Sharing out the kinetic energy in H₇⁶⁺ as a piece of the face-centred cubic lattice

Nuclei 1–7, each of charge 1, are fixed at (0,0,1), (0,1,0), (0,1,2), (1,0,0), (1,0,2), (1,1,1) and (2,2,1), in units of 3/√2. An electron in ℝ³, at distances r₁, …, r₇ from them, has H = −½Δ − 1/r₁ − … − 1/r₇ in atomic units. How well do fragments of fewer than 7 nuclei bound its ground energy E from below?

Bounds are rounded outwards (lower ones down, upper ones up). Gaps, and the percentages of them closed, come from the printed bounds.

The point group C₂v makes the sites within {2–5} equivalent. The distances are
site | to 1 | to 2 | to 3 | to 4 | to 5 | to 6 | to 7
1 | 0 | 3 | 3 | 3 | 3 | 3 | 6
2 | 3 | 0 | 4.24 | 3 | 5.20 | 3 | 5.20
6 | 3 | 3 | 3 | 3 | 3 | 0 | 3
7 | 6 | 5.20 | 5.20 | 5.20 | 5.20 | 3 | 0

If H is an average of Hamiltonians with charges on fewer sites, E is at least the average of their ground energies, since H's ground state is a trial state for each of these fragments. If each fragment's weight is shared among its images under C₂v, it's enough to match the total charges 1 on {1}, 4 on {2–5}, 1 on {6} and 1 on {7}. Single atoms do best with charge 7 each and the weights 1/7, 4/7, 1/7 and 1/7, which gives E ≥ −24.5. For more sites, a search with linear programs picks weights, and charges in steps of 0.5. Beyond pairs it skips some sets of sites, favouring the most spread out. Pairs are certified in spheroidal coordinates, larger fragments by Birman–Schwinger.

With nearest-neighbour pairs:
−½Δ − 3.5/r₁ − 3.5/r₂ (sites 3 apart) ≥ −7.30, weight 2/7
−½Δ − 3.5/r₂ − 3.5/r₄ (sites 3 apart) ≥ −7.30, weight 3/7
−½Δ − 3.5/r₆ − 3.5/r₇ (sites 3 apart) ≥ −7.30, weight 2/7
The charges add up: (2/7)(3.5) = 1 on {1}; (2/7)(3.5) + (3/7)(7) = 4 on {2–5}; (2/7)(3.5) = 1 on {6}; (2/7)(3.5) = 1 on {7}. So E ≥ −(2/7)(7.30) − (3/7)(7.30) − (2/7)(7.30) ≥ −7.30.

With all pairs:
−½Δ − 3.5/r₁ − 3.5/r₇ (sites 6 apart) ≥ −6.71, weight 2/7
−½Δ − 3.5/r₂ − 3.5/r₅ (sites 5.20 apart) ≥ −6.80, weight 3/7
−½Δ − 3.5/r₂ − 3.5/r₆ (sites 3 apart) ≥ −7.30, weight 2/7
The charges add up: (2/7)(3.5) = 1 on {1}; (3/7)(7) + (2/7)(3.5) = 4 on {2–5}; (2/7)(3.5) = 1 on {6}; (2/7)(3.5) = 1 on {7}. So E ≥ −(2/7)(6.71) − (3/7)(6.80) − (2/7)(7.30) ≥ −6.92.

With triples:
−½Δ − 2.5/r₁ − 2.5/r₂ − 2.5/r₅ (sites 3, 3, 5.20 apart) ≥ −4.83, weight 4/15
−½Δ − 2.5/r₁ − 2.5/r₆ − 2.5/r₇ (sites 3, 6, 3 apart) ≥ −4.83, weight 2/15
−½Δ − 2.5/r₂ − 2.5/r₅ − 2.5/r₆ (sites 5.20, 3, 3 apart) ≥ −4.83, weight 4/15
−½Δ − 2/r₂ − 2/r₅ − 2/r₇ (sites 5.20, 5.20, 5.20 apart) ≥ −2.81, weight 1/3
The charges add up: (4/15)(2.5) + (2/15)(2.5) = 1 on {1}; (4/15)(5) + (4/15)(5) + (1/3)(4) = 4 on {2–5}; (2/15)(2.5) + (4/15)(2.5) = 1 on {6}; (2/15)(2.5) + (1/3)(2) = 1 on {7}. So E ≥ −(4/15)(4.83) − (2/15)(4.83) − (4/15)(4.83) − (1/3)(2.81) ≥ −4.16.

With quadruples:
−½Δ − 2/r₁ − 2/r₂ − 2/r₆ − 2/r₇ (sites 3, 3, 6, 3, 5.20, 3 apart) ≥ −4.07, weight 1/2
−½Δ − 1.5/r₂ − 1.5/r₃ − 1.5/r₄ − 1.5/r₅ (sites 4.24, 3, 5.20, 5.20, 3, 4.24 apart) ≥ −2.39, weight 1/2
The charges add up: (1/2)(2) = 1 on {1}; (1/2)(2) + (1/2)(6) = 4 on {2–5}; (1/2)(2) = 1 on {6}; (1/2)(2) = 1 on {7}. So E ≥ −(1/2)(4.07) − (1/2)(2.39) ≥ −3.23.

All 7 nuclei together, with 12 Sturmian shells each, give −2.6205 ≤ E ≤ −2.6126 in 2.9 s. Gaps are measured from −2.6126.
fragments | site sets tried | lower | gap/(−E) | previous gap closed | added time
atoms | 4 | −24.5 | 838% | – | –
nearest-neighbour pairs | 5 | −7.30 | 179% | 79% | 80 ms
all pairs | 9 | −6.92 | 165% | 8% | 0.2 s
triples | 8 | −4.16 | 59% | 64% | 11 s
quadruples | 8 | −3.23 | 24% | 60% | 17 s

By weight, the chosen pairs are 4.80 apart, against 3.89 over all 21 pairs. Searching again without one pair and its equivalents takes −6.92 to −6.99 for {2,5}, −6.95 for {1,7} and −6.93 for {2,6}. The pair bound lets each fragment choose its own state, with these uncertified moments:
state | ⟨−½Δ⟩ | ⟨1/r⟩ at 1 | ⟨1/r⟩ at 2–5 | ⟨1/r⟩ at 6 | ⟨1/r⟩ at 7
{1,7}, charges 3.5, 3.5 | 6.12 | 1.83 | – | – | 1.83
{2,5}, charges 3.5, 3.5 | 6.12 | – | 1.85 | – | –
{2,6}, charges 3.5, 3.5 | 6.10 | – | 1.91 | 1.91 | –
all 7 | 0.45 | 0.541 | 0.383 | 0.750 | 0.247
On average they pay 6.11 of kinetic energy for 13.0 of attraction, where the real state pays 0.45 for 3.1.

The nuclei repel by at least 5.792, so the −4.16 from triples, unlike the atoms' bound, puts this geometry above −0.5, the energy of hydrogen and 6 distant bare nuclei.